Ten spin-polarized electrons on Haldane's sphere at 2l = 21 with gate-screened repulsion in graphene's n = 1 level

N = 10 spin-polarized electrons share the 22 orbitals of one Landau level on a sphere, a finite shell with l = 21/2. That is the value 2l = 2 N + 1 of the anti-Pfaffian ν = 1/2 state. With n_m the number of pairs of angular momentum 2l − m (m odd), and Haldane's pseudopotentials V_m as coefficients,
H = 0.3319 n₁ + 0.1416 n₃ + 0.0847 n₅ + 0.0605 n₇ + 0.0475 n₉ + 0.0397 n₁₁ + 0.0347 n₁₃ + 0.0315 n₁₅ + 0.0294 n₁₇ + 0.0282 n₁₉ + 0.0277 n₂₁.
These are the rounded values for 1/r − 1/√(r² + 16) (in units of e²/εℓ) in graphene's n = 1 level (equal parts of n = 0 and n = 1), with r the chord in magnetic lengths ℓ and radius √10. There is no neutralizing background. Bound the ground-state energy E.

Bounds are rounded outwards (lower ones down, upper ones up), and the certificate's constant down. Gaps come from the printed numbers, and the shares of the excess are rounded to sum to 100%.

The 11 numbers n_m ≥ 0 sum to 45. Spread evenly over the pair states they give 5.231, the mean energy of all 646,646 states. The occupations 1000001111110000001110 of the L_z orbitals give E ≤ 4.486. An unrestricted determinant (0.2 s) gives E ≤ 4.372. The best vector in 16,660 occupation states (0.7 s) gives E ≤ 4.083. Gaps to the best upper bound are given as shares of the 1.148 gained below that mean.

Minimizing ⟨H⟩ over mean n_m, under conditions that every state obeys, bounds E from below. The rank-k density multipole has the square G_k = 10 + 2 Σ R_k(m) n_m ≥ 0, where the 6j symbol in R_k(m) = 22(−1)^m{21/2 21/2 21−m; 21/2 21/2 k} makes it a polynomial in x = (21 − m)(22 − m)/241.5 − 1: R₁ = x, R₂ = (483 x² + 2 x − 161)/320.
With G₁ alone, the minimum 2.804 has n₅ = 105/31 and n₇ ≈ 41.61, where R₁ ≈ 0.126, −0.130 and G₁ = 0. Dually, with rounded multipliers, every V_m ≥ 0.0727 + 0.0943 R₁, and Σ R_k n_m ≥ −5, so E ≥ 45·0.0727 − 5·0.0943 ≥ 2.800.
With G₁ and G₂ alone, the minimum 3.441 has n₃ = 230/57, n₅ ≈ 30.44 and n₂₁ ≈ 10.52, where R₂ ≈ −0.239, −0.478, 1.000 and G₁ = G₂ = 0. Dually, again with rounded multipliers, every V_m ≥ 0.0996 + 0.1401 R₁ + 0.0682 R₂, so E ≥ 45·0.0996 − 5·0.2083 ≥ 3.440.
With G₁, …, G₃ alone, the minimum 3.773 has n₃ ≈ 15.65, n₅ ≈ 10.55, n₁₁ ≈ 2.19 and n₁₃ ≈ 16.61, where R₃ ≈ −0.454, −0.198, 0.420, 0.197 and G₁ = G₂ = G₃ = 0.
With G₁, …, G₄ alone, the minimum 3.794 has n₃ ≈ 16.77, n₅ ≈ 7.82, n₁₁ ≈ 12.91, n₁₃ ≈ 5.21 and n₂₁ ≈ 2.29, where R₄ ≈ −0.180, 0.310, −0.349, −0.421, 1.000 and G₁ = G₂ = G₃ = G₄ = 0.
Each row gives the bound, and the multipole that its minimum violates most, both from unrounded n_m.
conditions | E ≥ | gap | worst multipole | time
G_k, k ≤ 1 | 2.804 | 111% | G₂ = −33 | <1 ms
G_k, k ≤ 2 | 3.441 | 56% | G₁₃ = −30 | <1 ms
G_k, k ≤ 3 | 3.773 | 27% | G₁₂ = −8.9 | <1 ms
G_k, k ≤ 4 | 3.794 | 25% | G₁₁ = −4.1 | <1 ms
G_k, k ≤ 5 | 3.794 | 25% | G₁₁ = −4.1 | 1 ms
G_k, k ≤ 6 | 3.794 | 25% | G₁₁ = −4.1 | 1 ms
G_k, k ≤ 8 | 3.794 | 25% | G₁₀ = −4.7 | 2 ms
G_k, k ≤ 10 | 3.794 | 25% | G₁₁ = −5.7 | 2 ms
G_k, k ≤ 12 | 3.795 | 25% | G₁₉ = −1.2 | 3 ms
G_k, k ≤ 16 | 3.795 | 25% | G₁₉ = −1.2 | 5 ms
G_k, k ≤ 20 | 3.796 | 25% | all ≥ 0 | 6 ms
Onsager's choice, subtracting the potential's own multipole expansion, gives 3.680 (gap 35%).

A rounded certificate for the full linear program subtracts
0.083 G₁ + 0.0541 G₂ + 0.0228 G₃ + 0.005 G₄ + 0.0004 G₁₀ + 0.0001 G₁₁ + 0.0004 G₁₉
from H, leaving the constant −1.65800 and pair energies ≥ 0.12115. So E ≥ 45·0.12115 − 1.65800 ≥ 3.793. The best trial state's excess of 0.290 over that sits, by unrounded values, in n₁ (49%), G₃ (22%), G₂ (16%) and G₄ (10%), with the other 3% in smaller terms. The unrounded certificate, which isn't printed, proves the stronger 3.796.

For cubic O, O†O + OO† has no three-body part, so it constrains the n_m too. Its positivity for O = a†a†a† (T1: 27 blocks up to 4×4, 40 ms) gives 3.923 (gap 14%). Adding O = a†a†a (T2: 31 blocks up to 11×11, 0.1 s) gives 4.032 (gap 4.4%). In all, 4.032 ≤ E ≤ 4.083, with the lower bound from the run with T2, whose own certificate isn't printed.

The mean n_m for m ≤ 19 at each optimum, and the structure factor from all the unrounded n_m (uncertified):
m | x | spread evenly | linear program | + T1, T2 | best trial
1 | 0.74 | 7.99 | 0 | 1.97 | 2.32
3 | 0.42 | 7.21 | 16.91 | 12.89 | 12.50
5 | 0.13 | 6.43 | 7.33 | 7.11 | 6.41
7 | −0.13 | 5.65 | 0 | 3.69 | 4.11
9 | −0.35 | 4.87 | 2.36 | 4.25 | 5.11
11 | −0.54 | 4.09 | 9.46 | 5.07 | 5.25
13 | −0.70 | 3.31 | 6.00 | 4.56 | 3.94
15 | −0.83 | 2.53 | 0.85 | 3.12 | 2.54
17 | −0.92 | 1.75 | 0 | 1.62 | 1.62
19 | −0.98 | 0.97 | 1.48 | 0.63 | 0.99
G_k/10 for k = 1, …, 12, linear program: 0, 0, 0, 0, 2.11, 2.72, 0.31, 1.01, 0.38, 0, 0, 0.20.
+ T1, T2: 0.00, 0.07, 0.21, 0.45, 1.73, 1.48, 0.99, 0.67, 0.45, 0.31, 0.26, 0.31.
Best trial: 0.00, 0.09, 0.28, 0.55, 1.41, 1.59, 0.97, 0.65, 0.43, 0.31, 0.28, 0.36.

Adding ⟨H⟩ ≤ 4.083 and extremizing each quantity proves that every ground state has 1.94 ≤ ⟨n₁⟩ ≤ 2.63, 11.05 ≤ ⟨n₃⟩ ≤ 13.89, 8.59 ≤ ⟨G₆⟩ ≤ 22.44 and G₁ ≤ 0.524. As L(L + 1) = 120.75 G₁, its angular momentum is L ≤ 7, out of a possible 60.